Bose–Hubbard model on the ruby lattice at fixed chemical potential: moment bootstrap

Each site of the infinite ruby lattice (the 3.4.6.4 tiling) holds any number of bosons, n = b†b. A site has 2 hexagon bonds and 2 triangle bonds.
H = −Σ_hexagon (b_i†b_j + h.c.) − Σ_triangle (b_i†b_j + h.c.) + 2 Σ n_i(n_i − 1) − (3/2) Σ n_i.
Bound e, the lowest energy per site over all particle numbers.

Bounds and proved ranges are rounded outwards (lower ends down, upper ends up). Gaps come from the rounded bounds.

For a first lower bound, dropping (b_i − b_j)†(b_i − b_j) ≥ 0 from every bond leaves 2n(n − 1) − (11/2)n on each site. For n = 0, 1, 2, … this convex function starts 0, −11/2, −7, −9/2, 2, so e ≥ −7.

Trial states give the upper bounds −4.764 from a mean-field product with ⟨n⟩ = 1.63 and |⟨b⟩| = 1.22; −4.812 from a product of clusters of 3 sites.

The bootstrap works with the moments of a large periodic lattice's ground state, which stays a ground state when averaged over the space group, complex conjugation and the global phase. Let 1 be a neighbour of site 0 across a hexagon bond and 2 be a neighbour across a triangle bond, and average over the choices. Then
e = −(3/2)⟨n⟩ + 2⟨b†²b²⟩ − 2⟨b₀†b₁⟩ − 2⟨b₀†b₂⟩.
Minimizing this under constraints that the ground state obeys gives a lower bound. For any operators O, the matrix ⟨O†O′⟩ is positive (positivity), and ⟨[H, O]⟩ = 0 (stationarity). As no O can lower the energy, the matrix G(O, O′) = ½⟨O†[H, O′] + O′†[H, O]⟩ is positive too (stability). For example,
G(b, b) = (3/2)⟨n⟩ − 4⟨b†²b²⟩ + 2⟨b₀†b₁⟩ + 2⟨b₀†b₂⟩
G(b†, b†) = −3/2 + (13/2)⟨n⟩ + 4⟨b†²b²⟩ − 2⟨b₀†b₁⟩ − 2⟨b₀†b₂⟩
G(n, n) = 2⟨b₀†b₁⟩ + 2⟨b₀†b₂⟩
G(b², b²) = −⟨b†²b²⟩ − 8⟨b†³b³⟩ + 4⟨b₀†²b₀b₁⟩ + 4⟨b₀†²b₀b₂⟩
G(b†b², b†b²) = −(5/2)⟨b†²b²⟩ − (21/2)⟨b†³b³⟩ − 4⟨b†⁴b⁴⟩ + 4⟨b₀†²b₀b₁⟩ + 4⟨b₀†²b₀b₂⟩ + 2⟨b₀†³b₀²b₁⟩ + 2⟨b₀†³b₀²b₂⟩
G(b†², b†²) = 2 + 52⟨n⟩ + 49⟨b†²b²⟩ + 8⟨b†³b³⟩ − 8⟨b₀†b₁⟩ − 8⟨b₀†b₂⟩ − 4⟨b₀†²b₀b₁⟩ − 4⟨b₀†²b₀b₂⟩
G(b, b†b²) = −(5/2)⟨b†²b²⟩ − 4⟨b†³b³⟩ + 2⟨b₀†²b₀b₁⟩ + 2⟨b₀†²b₀b₂⟩

The first rung is positivity for the operators 1, b₀², b₀³, and b, b† and n on site 0 and its 4 neighbours. Later rungs add stationarity and stability, which grow with the moments in use, and these groups of operators with their adjoints (not counting any that the first rung has):
hops (8 operators): b_i†b_j, n_j on bonds at site 0
far (40 operators): b within three steps
two-step (28 operators): b_i†b_k for two-step paths that contain site 0, other than the hops
cubics (42 operators): b_i, n_i b_i, n_i b_j, b_i†b_j² on the hops' bonds
pairs (17 operators): b_i², b_i b_j there
quartics (25 operators): b_i†²b_i², b_i†²b_i b_j, n_i n_j there
integers: ⟨O†(n₀ − m)(n₀ − m − 1)O′⟩ is positive, for m = 0…3 and O of degree 2 or less
Each dual certificate is checked in interval arithmetic. Its residual is controlled by a priori bounds ⟨b†ᵏbᵏ⟩ ≤ 2.4, 3.3, 4.3, 6.9, … for k = 1, 2, …, which follow from G(bᵏ, bᵏ) ≥ 0.

Each row keeps the earlier constraints. Where there was a choice, the first column shows the gap that each candidate would leave, and the best was taken. Gaps to −4.812 are relative to the size of the best trial state's hopping energy, which is 5.98.
gap if added | added | moments | largest matrix | e ≥ | gap | seconds (other candidates excluded)
– | first rung | 13 | 6 | −7.032 | 37% | 0.02
– | stationarity and stability | 24 | 6 | −7.032 | 37% | 0.02
hops 7.9%, far 37%, two-step 13%, cubics 11%, pairs 37%, quartics 29%, integers 37% | hops | 126 | 14 | −5.282 | 7.9% | 0.04
far 7.8%, two-step 5.6%, cubics 5.4%, pairs 6.3%, quartics 5.1%, integers 7.9% | quartics | 304 | 39 | −5.115 | 5.1% | 0.2
far 5.0%, two-step 3.4%, cubics 4.6%, pairs 5.1%, integers 4.9% | two-step | 655 | 67 | −5.013 | 3.4% | 0.6
far 3.2%, cubics 3.0%, pairs 3.3%, integers 3.3% | cubics | 1013 | 67 | −4.992 | 3.0% | 2
far 2.3%, pairs 3.0%, integers 3.0% | far | 1684 | 67 | −4.952 | 2.3% | 8
pairs 2.3%, integers 2.3% | pairs | 1684 | 67 | −4.952 | 2.3% | 10
– | integers | 1709 | 67 | −4.951 | 2.3% | 8
The last rung has 212 stationarity equations. Its gap is 4.9%* without quartics, 4.3% without stability, 3.2% without cubics, 3.0% without far, 3.0% without two-step, 2.8% without hops, 2.4% without stationarity and still 2.3% without integers or without pairs. An asterisk means that the solver stalled short of the optimum, and the entry is the best that was certified with those constraints or some of them.

Some optimal moments of the first and last rungs follow. They are uncertified, and quantities at an optimum use their unrounded values. Extremizing a moment on the last rung, with the energy held below the best trial state's, proves a range for it. A dash marks a first-rung moment that isn't in e, or a range that wasn't calculated.
moment | first rung | last rung | proved range
⟨n⟩ | 1.87 | 1.66 | 1.56 to 1.74
⟨b†²b²⟩ | 1.64 | 1.81 | 1.57 to 2.00
⟨b₀†b₁⟩ | 1.87 | 1.52 | 1.36 to 1.58
⟨b₀†b₂⟩ | 1.875 | 1.528 | –
⟨n₀n₁⟩ | – | 2.639 | –
⟨b†³b³⟩ | – | 1.227 | –
At the last optimum, G(b, b†b²)² ≤ G(b, b) G(b†b², b†b²) reads 1.28² ≤ 1.32 × 3.72. The density is strictly between 1 and 2, which excludes a Mott insulator of integer filling. In all, −4.951 ≤ e ≤ −4.812. Fitted to the last rung's moments, the operator A ≈ b₀ + 0.41n₀b₀ − 0.36 Σ_hexagon b_j − 0.38 Σ_triangle b_j + 0.034n₀ Σ_hexagon b_j + 0.024n₀ Σ_triangle b_j − 0.029 Σ_hexagon n_j b_j − 0.07 Σ_triangle n_j b_j has ⟨A†A⟩ = 0.0016 before rounding, against 1.7 for its first term alone, so its square is a nearly tight constraint.

With stationarity, stability, hops, quartics and two-step added, at other chemical potentials:
coefficient of Σ n | e ≥ | trial state's e | ⟨n⟩
1/2 | −2.22 | −2.05 | 0.84 to 1.25
−1/2 | −3.48 | −3.30 | 1.11 to 1.52
−5/2 | −6.81 | −6.59 | 1.65 to 2.05
−7/2 | −8.87 | −8.62 | 1.91 to 2.32